Free energy of a sixteen-vertex model on the square lattice

Each edge of the infinite square lattice is empty (0) or carries a bond (1). A vertex has Boltzmann weight 3 with no bond; 1 with two bonds in line; 2 with three bonds; and is otherwise forbidden. Bound κ = lim Z^(1/N), where Z sums these weights on a rectangle of N vertices, with the outgoing edges free. The free energy per vertex is −kT ln κ.

Bounds are rounded outwards (lower ones down, upper ones up), and the gaps between them come from the printed numbers.

Let λₙ and μₙ be the growth factors of Z per row on an open strip and on a cylinder, with rows of n vertices. Building Z column by column instead uses a matrix S that is symmetric, because the weights are mirror symmetric. Rayleigh's principle for S, with half of a strip as trial vector, gives κ^(n−m) ≥ λₙ/λₘ for even m < n, and tr Sⁿ gives κⁿ ≤ μₙ for even n (Calkin–Wilf).

Each growth factor is the top eigenvalue of a transfer matrix T, in which a row stands for the n edges that lead to the next. Rows equivalent under spatial symmetry form one class. Entry (i, j) sums the weights of all rows of class j that can follow one of class i. Rows that are forbidden, or that nothing can follow, are left out.

With no vertices a row is one free edge, so λ₀ = 2.
Strip of 1, on 0, 1: T = [4 2; 2 5], so λ₁ = (9 + √17)/2 ≈ 6.5616.
Strip of 2, on 00, 01, 11: T = [10 4 4; 2 15 4; 4 8 13] has the characteristic factor x² − 31x + 202, so λ₂ = (31 + 3√17)/2 ≈ 21.685.
Cylinder of 2, joined both ways round, on 00, 01, 11: T = [10 4 4; 2 7 0; 4 0 9] has the characteristic factor x³ − 26x² + 199x − 446, so μ₂ ≈ 14.193.
Strip of 3, on 000, 001, 010, 011, 101, 111: T = [28 4 2 8 4 8; 2 33 4 12 4 8; 2 8 21 24 8 0; 4 12 12 27 8 12; 4 8 8 16 31 8; 8 16 0 24 8 33] maps (11, 14, 14, 18, 18, 23) to (792, 1012, 1004, 1286, 1298, 1647), so 1286/18 ≤ λ₃ ≤ 1012/14. Numerically, λ₃ ≈ 71.787.
Cylinder of 3, on 000, 001, 011, 111: T = [28 6 12 8; 2 17 8 0; 4 8 19 8; 8 0 24 13] has the characteristic factor x³ − 77x² + 1783x − 12875, so μ₃ ≈ 41.536.
Strip of 4, on 0000, 0001, 0010, 0011, 0101, 0110, 0111, 1001, 1011, 1111: T = [82 4 4 8 8 4 16 4 16 16; 2 87 8 12 12 8 24 4 16 16; 2 8 55 44 20 12 24 8 16 0; 4 12 44 85 8 0 12 8 28 24; 4 12 20 8 73 24 24 8 52 0; 4 16 24 0 48 61 40 16 0 16; 8 24 24 12 24 20 87 16 24 28; 4 8 16 16 16 16 32 85 16 16; 8 16 16 28 52 0 24 8 91 24; 16 32 0 48 0 16 56 16 48 85] maps (20, 26, 25, 32, 32, 32, 41, 33, 41, 52) to (4760, 6130, 5959, 7620, 7632, 7584, 9711, 7829, 9763, 12412), so 6130/26 ≤ λ₄ ≤ 12412/52. Numerically, λ₄ ≈ 237.75.
Cylinder of 4, on 0000, 0001, 0011, 0101, 0111, 1111: T = [82 8 16 8 32 16; 2 39 16 8 16 0; 4 16 65 0 16 16; 4 16 0 49 48 0; 8 16 16 24 63 8; 16 0 64 0 32 49] maps (55, 14, 27, 25, 32, 46) to (7014, 1800, 3447, 3205, 4080, 5886), so 4080/32 ≤ μ₄ ≤ 1800/14. Numerically, μ₄ ≈ 127.73.

Each eigenvalue lies between a Rayleigh quotient and the largest ratio (Tv)ᵢ/vᵢ of a positive vector (Collatz–Wielandt), and what follows uses those enclosures unrounded, or the exact values. The table skips some odd n, takes the best m, and gives the least gap so far in ln κ over the estimated entropy, Δ ≈ 0.549 per vertex.
n | m | κ ≥ | κ ≤ | gap/Δ | time
1 | 0 | 3.2807 | – | – | <0.01 s
2 | 0 | 3.2927 | 3.7674 | 25% | <0.01 s
3 | 2 | 3.3104 | – | 24% | <0.01 s
4 | 2 | 3.3112 | 3.3619 | 2.8% | <0.01 s
5 | 4 | 3.3122 | – | 2.7% | <0.01 s
6 | 4 | 3.3123 | 3.3173 | 0.27% | <0.01 s
8 | 6 | 3.31242 | 3.31297 | 0.030% | <0.01 s
10 | 8 | 3.312439 | 3.312506 | 0.0037% | 0.01 s
12 | 10 | 3.3124408 | 3.3124497 | 0.00049% | 0.04 s
14 | 12 | 3.3124410 | 3.3124423 | 7.1×10⁻⁵% | 0.2 s
16 | 14 | 3.31244107 | 3.31244127 | 1.1×10⁻⁵% | 0.7 s

Altogether 1.197685400 ≤ ln κ ≤ 1.197685462. With all weights raised to the powers 1 ∓ 0.001, μ₁₆ gives κ ≤ 3.31029366 and κ ≤ 3.31459062. As ln κ is convex in that power, chords to κ ≥ 3.31244107 bound its slope, the mean log weight per vertex: 0.64849 ≤ ⟨ln w⟩ ≤ 0.64873. So the entropy has 0.54895 ≤ ln κ − ⟨ln w⟩ ≤ 0.54920.